Two-electron density-matrix bounds for singlet o-xylylene (C₈H₈), (12e, 12o)

The model geometry, chosen for the singlet, is planar C2v, with these bond lengths in Å: C1–C2, C7–C8 1.35; C2–C3, C6–C7 1.45; C2–C7 1.47; C3–C4, C5–C6 1.34; C4–C5 1.43; C1–H1, C8–H7 1.08; C1–H2, C8–H8 1.07; C3–H3, C6–H6 1.08; C4–H4, C5–H5 1.08. Angles: C3–C2–C1 119°, C7–C2–C1 124°, H1–C1–C2 121°, H2–C1–C2 123°, H3–C3–C2 117°, H4–C4–C3 121°. Dihedral: C3–C2–C1–H1 0°. H is the Coulomb Hamiltonian of 12 electrons in the 12 natural orbitals of a ¹A₁ CASSCF/6-31G solution, with 22 inner orbitals (12 a₁, 10 b₂) kept full. This finite model is defined by its integrals in double precision, and its lower bounds say nothing about the continuum.

Orbitals (C2v labels; main atomic weights):
1 (b₂): σ(C3–H3, C6–H6); H3/H6 1s 43%, C3/C6 2p 42%
2 (a₁): σ(C3–H3, C6–H6); H3/H6 1s 45%, C3/C6 2p 39%
3 (b₁): π(C–C); C2/C7 2p 35%, C3/C6 2p 28%, C4/C5 2p 27%
4 (b₁): π(C–C); C4/C5 2p 41%, C2/C7 2p 28%, C1/C8 2p 24%
5 (a₂): π(C–C); C3/C6 2p 47%, C2/C7 2p 22%, C1/C8 2p 16%
6 (a₂): mixed π; C1/C8 2p 52%, C3/C6 2p 18%
7 (b₁): mixed π; C1/C8 2p 51%, C3/C6 2p 18%, C4/C5 2p 17%
8 (b₁): π*(C–C); C3/C6 2p 46%, C2/C7 2p 23%, C4/C5 2p 15%
9 (a₂): π*(C–C); C4/C5 2p 42%, C2/C7 2p 27%, C1/C8 2p 22%
10 (a₂): π*(C–C); C2/C7 2p 38%, C3/C6 2p 27%, C4/C5 2p 24%
11 (b₂): σ*(C3–H3, C6–H6); H3/H6 1s 55%, C3/C6 2p 27%
12 (a₁): σ*(C3–H3, C6–H6); H3/H6 1s 53%, C3/C6 2p 25%

The determinant Φ with occupations |222222000000⟩ lies at −307.4241 hartree. E is H's lowest singlet eigenvalue, in millihartree (mEh) from there, and −E will be called the correlation energy. How closely does each positivity condition bound E, and what does it forbid?

Energy bounds are rounded outwards (lower ones down, upper ones up). The gaps and percentages that follow come from the printed numbers, and are rounded down where marked ≥.

⟨H⟩ is linear in the one- and two-electron density matrices (the moments), so its minimum under conditions that every state obeys is a lower bound, here certified in interval arithmetic. The minimizing moments are called the optimum. With annihilators a, occupations n = a†a and their total N, ⟨B†B⟩ ≥ 0 for any linear combination B of monomials aa (D), a†a† (Q) or a†a (G). For aaa (T1) or a†aa (T2), the three-electron terms cancel in ⟨B†B + BB†⟩ ≥ 0. The moments are spin-invariant, and obey the sum rules ⟨X(N − 12)⟩ = ⟨XS_z⟩ = 0 for X = 1 or a†a. So the 12 electrons form 21 singlet and 45 triplet pairs, as do the 12 holes. The 1,446 distinct moments fill blocks of these sizes.
operators | A₁ | A₂ | B₁ | B₂
D, Q, spin 0 | 26 | 16 | 16 | 20
D, Q, spin 1 | 14 | 16 | 16 | 20
G, spin 0 | 40 | 32 | 32 | 40
G, spin 1 | 40 | 32 | 32 | 40
T1, spin 1/2 | 138 | 148 | 148 | 138
T1, spin 3/2 | 58 | 52 | 52 | 58
T2, spin 1/2 | 416 | 448 | 448 | 416
T2, spin 3/2 | 196 | 200 | 200 | 196

H couples Φ by V = 60 mEh to a function with occupations |222220200000⟩ that lies Δ = 296 above it, so those two alone reach about Δ/2 − √(V² + Δ²/4) = −12. Full CI (57,008 ¹A₁ functions) gives a state Ψ with the leading weights |222222000000⟩ 0.779, |222220200000⟩ 0.046, |222121101000⟩ 0.029, |222211110000⟩ 0.024, |221221100100⟩ 0.0091, |222112011000⟩ 0.0086 and occupations 1.981, 1.981, 1.948, 1.910, 1.908, 1.795, 0.212, 0.092, 0.089, 0.047, 0.019, 0.019. Ψ proves E ≤ −161.444 and is numerically exact, so a lower bound's gap to that is its own slack. Among cheaper upper bounds, CISD (193 functions) gives −139, CISDT (1,523 functions) gives −140 and CISDTQ (7,174 functions) gives −160.00.

In the ladder, Pauli caps each spin orbital at one electron. An eigenvalue is the least value of a condition's mean square over B with coefficients of norm 1, and the last column has those below −10⁻⁵ of the next two conditions, at each optimum.
conditions | E ≥ | gap | gap over −E | seconds | eigenvalues
D | −11327 | 11165.556 | 6916% | 1.3 | Q −5.0, G −30
D+Pauli | −6423 | 6261.556 | 3878% | 1.5 | Q −1.0, G −9.8
DQ | −3193 | 3031.556 | 1878% | 1.4 | G −5.0, T1 −0.50
DG | −189.2 | 27.756 | 17% | 1.9 | Q −0.034, T1 −0.033
DQG | −183.5 | 22.056 | 14% | 2.2 | T1 −0.021, T2 −0.032
DQG+T1 | −168.86 | 7.416 | 4.6% | 6.0 | T2 −0.0053
DQG+T2 | −162.232 | 0.788 | 0.49% | 49 | –
DQG+T1+T2 | −162.232 | 0.788 | 0.49% | 63 | –

D alone lets orbital 1 [σ(C3–H3, C6–H6)] hold 5.89 electrons, and Pauli closes 44% of the D gap.

The D+Pauli optimum violates Q, for example on orbitals 1, 2 [σ(C3–H3, C6–H6)]. For B = a†₁↑a†₂↓, B†B = (1−n₁↑)(1−n₂↓) = 1 − n₁↑ − n₂↓ + n₁↑n₂↓ has the mean 0.004 in Ψ, but −0.919 in that optimum. In all, Q closes 52% of the D+Pauli gap. Imposing this inequality alone gives E ≥ −6397, or 0.8% of the gain from Q. All of Q on these 2 orbitals gives E ≥ −5410, or 31% of that gain.

The DQ optimum violates G, for example on orbitals 4 [π(C–C)] and 6 [mixed π]. For B = a†₄↑a₆↑, B†B = (1−n₄↑)n₆↑ = n₆↑ − n₄↑n₆↑ has the mean 0.040 in Ψ, but −0.588 in that optimum. In all, G closes 99.3% of the DQ gap. Imposing this inequality alone gains next to nothing. All of G on these 2 orbitals gains next to nothing.

The DG optimum violates Q, for example on orbitals 2 [σ(C3–H3, C6–H6)], 5 [π(C–C)] and 8 [π*(C–C)]. Take B₁ = a†₈↑a†₈↓, B₂ = a†₅↑a†₅↓ and B₃ = a†₂↑a†₂↓.
rounded mean of | Ψ | DG
B₁†B₁ = (1−n₈↑)(1−n₈↓) = 1 − n₈↑ − n₈↓ + n₈↑n₈↓ | 0.922 | 0.927
B₂†B₂ = (1−n₅↑)(1−n₅↓) = 1 − n₅↑ − n₅↓ + n₅↑n₅↓ | 0.014 | 0.028
B₃†B₃ = (1−n₂↑)(1−n₂↓) = 1 − n₂↑ − n₂↓ + n₂↑n₂↓ | 0.004 | 0.004
B₁†B₂ = a₈↓a₈↑a†₅↑a†₅↓ = a†₅↑a†₅↓a₈↓a₈↑ | −0.079 | −0.114
B₁†B₃ = a₈↓a₈↑a†₂↑a†₂↓ = a†₂↑a†₂↓a₈↓a₈↑ | −0.007 | −0.048
B₂†B₃ = a₅↓a₅↑a†₂↑a†₂↓ = a†₂↑a†₂↓a₅↓a₅↑ | 0.001 | −0.005
For B = B₁ + 4B₂ + 7B₃, the last column gives ⟨B†B⟩ = 0.927 + 16×0.028 + 49×0.004 − 8×0.114 − 14×0.048 − 56×0.005 = −0.293, against 0.668 in Ψ. In all, Q closes 21% of the DG gap. Imposing this 3×3 block alone gains next to nothing. All of Q on these 3 orbitals gains next to nothing.

The DQG optimum violates T1, for example on orbitals 4, 5 [π(C–C)], 6 [mixed π] and 8, 9 [π*(C–C)]. Take B₁ = a₈↑a₆↑a₅↑ and B₂ = a₉↑a₆↑a₄↑ (braces are anticommutators).
rounded mean of | Ψ | DQG
{B₁†, B₁} = n₅↑n₆↑n₈↑ + (1−n₅↑)(1−n₆↑)(1−n₈↑) = 1 − n₅↑ − n₆↑ − n₈↑ + n₅↑n₆↑ + n₅↑n₈↑ + n₆↑n₈↑ | 0.015 | 0.009
{B₂†, B₂} = n₄↑n₆↑n₉↑ + (1−n₄↑)(1−n₆↑)(1−n₉↑) | 0.014 | 0.003
{B₁†, B₂} = [n₆↑ + (1−n₆↑)]a†₅↑a†₈↑a₉↑a₄↑ = a†₅↑a†₈↑a₉↑a₄↑ | −0.007 | −0.011
In the last column the cross term's size exceeds the Cauchy–Schwarz limit √(0.009×0.003) = 0.005. For B = B₁ + B₂, ⟨B†B + BB†⟩ = 0.009 + 0.003 − 2×0.011 = −0.010, against 0.015 in Ψ. In all, T1 closes 66% of the DQG gap. Imposing this 2×2 block alone gains next to nothing. All of T1 on these 5 orbitals gives E ≥ −183.3, or 1.4% of the gain from T1.

The DQG optimum violates T2, for example on orbitals 4 [π(C–C)] and 11, 12 [σ*(C3–H3, C6–H6)]. Take B₁ = a†₁₂↓a₁₁↑a₄↓ and B₂ = a†₁₁↓a₁₂↑a₄↓.
rounded mean of | Ψ | DQG
{B₁†, B₁} = n₄↓n₁₁↑(1−n₁₂↓) + (1−n₄↓)(1−n₁₁↑)n₁₂↓ = n₁₂↓ + n₄↓n₁₁↑ − n₄↓n₁₂↓ − n₁₁↑n₁₂↓ | 0.0054 | 0.0035
{B₂†, B₂} = n₄↓(1−n₁₁↓)n₁₂↑ + (1−n₄↓)n₁₁↓(1−n₁₂↑) | 0.0053 | 0.0009
{B₁†, B₂} = −[n₄↓ + (1−n₄↓)]a†₁₁↑a†₁₁↓a₁₂↓a₁₂↑ = −a†₁₁↑a†₁₁↓a₁₂↓a₁₂↑ | −0.0041 | −0.0038
In the last column the cross term's size exceeds the Cauchy–Schwarz limit √(0.0035×0.0009) = 0.0018. For B = B₁ + B₂, ⟨B†B + BB†⟩ = 0.0035 + 0.0009 − 2×0.0038 = −0.0032, against 0.0025 in Ψ. In all, T2 closes 96% of the DQG gap. Imposing this 2×2 block alone gains next to nothing. All of T2 on these 3 orbitals gains next to nothing.

T2 closes 89% of the DQG+T1 gap. Its eigenvalue −0.0053 at that optimum belongs to B = 0.25 a†₈↓a₇↓a₇↑ + 0.25 a†₅↓a₇↓a₆↑ + 0.22 a†₄↓a₇↓a₄↑ − 0.18 a†₄↓a₉↓a₆↑ + 0.18 a†₆↓a₇↓a₅↑ + …

The optima's moments, here and above, are uncertified. In this selection, n with no arrow counts both spins, and S is an orbital's spin.
rounded mean of | Ψ | DQG+T1+T2 | DQG+T1 | DQG | DQ
n₁, n₂ | 1.981 | 1.981 | 1.979 | 1.978 | 1.000
n₃ | 1.948 | 1.947 | 1.948 | 1.943 | 1.000
n₄ | 1.910 | 1.909 | 1.905 | 1.902 | 1.000
n₅ | 1.908 | 1.907 | 1.904 | 1.899 | 1.000
n₆ | 1.795 | 1.790 | 1.773 | 1.733 | 1.000
n₇ | 0.212 | 0.217 | 0.237 | 0.271 | 1.000
n₈ | 0.092 | 0.093 | 0.096 | 0.102 | 1.000
n₉ | 0.089 | 0.090 | 0.095 | 0.097 | 1.000
n₁₀ | 0.047 | 0.047 | 0.046 | 0.053 | 1.000
n₁₁ | 0.019 | 0.019 | 0.020 | 0.022 | 1.000
n₁₂ | 0.019 | 0.019 | 0.019 | 0.021 | 1.000
a†₇↑a†₇↓a₆↓a₆↑ | −0.207 | −0.211 | −0.222 | −0.256 | 0.012
a†₈↑a†₈↓a₅↓a₅↑ | −0.079 | −0.079 | −0.088 | −0.104 | −0.111
a†₉↑a†₉↓a₄↓a₄↑ | −0.070 | −0.070 | −0.074 | −0.092 | −0.105
S₇·S₈ | −0.024 | −0.023 | −0.020 | −0.022 | 0.419
S₇·S₉ | −0.023 | −0.023 | −0.020 | −0.020 | 0.410

So −162.232 ≤ E ≤ −161.444. CISD provably holds at least 139/183.5 ≥ 75.7% of the correlation energy by DQG, and 139/162.232 ≥ 85.6% by DQG+T1+T2.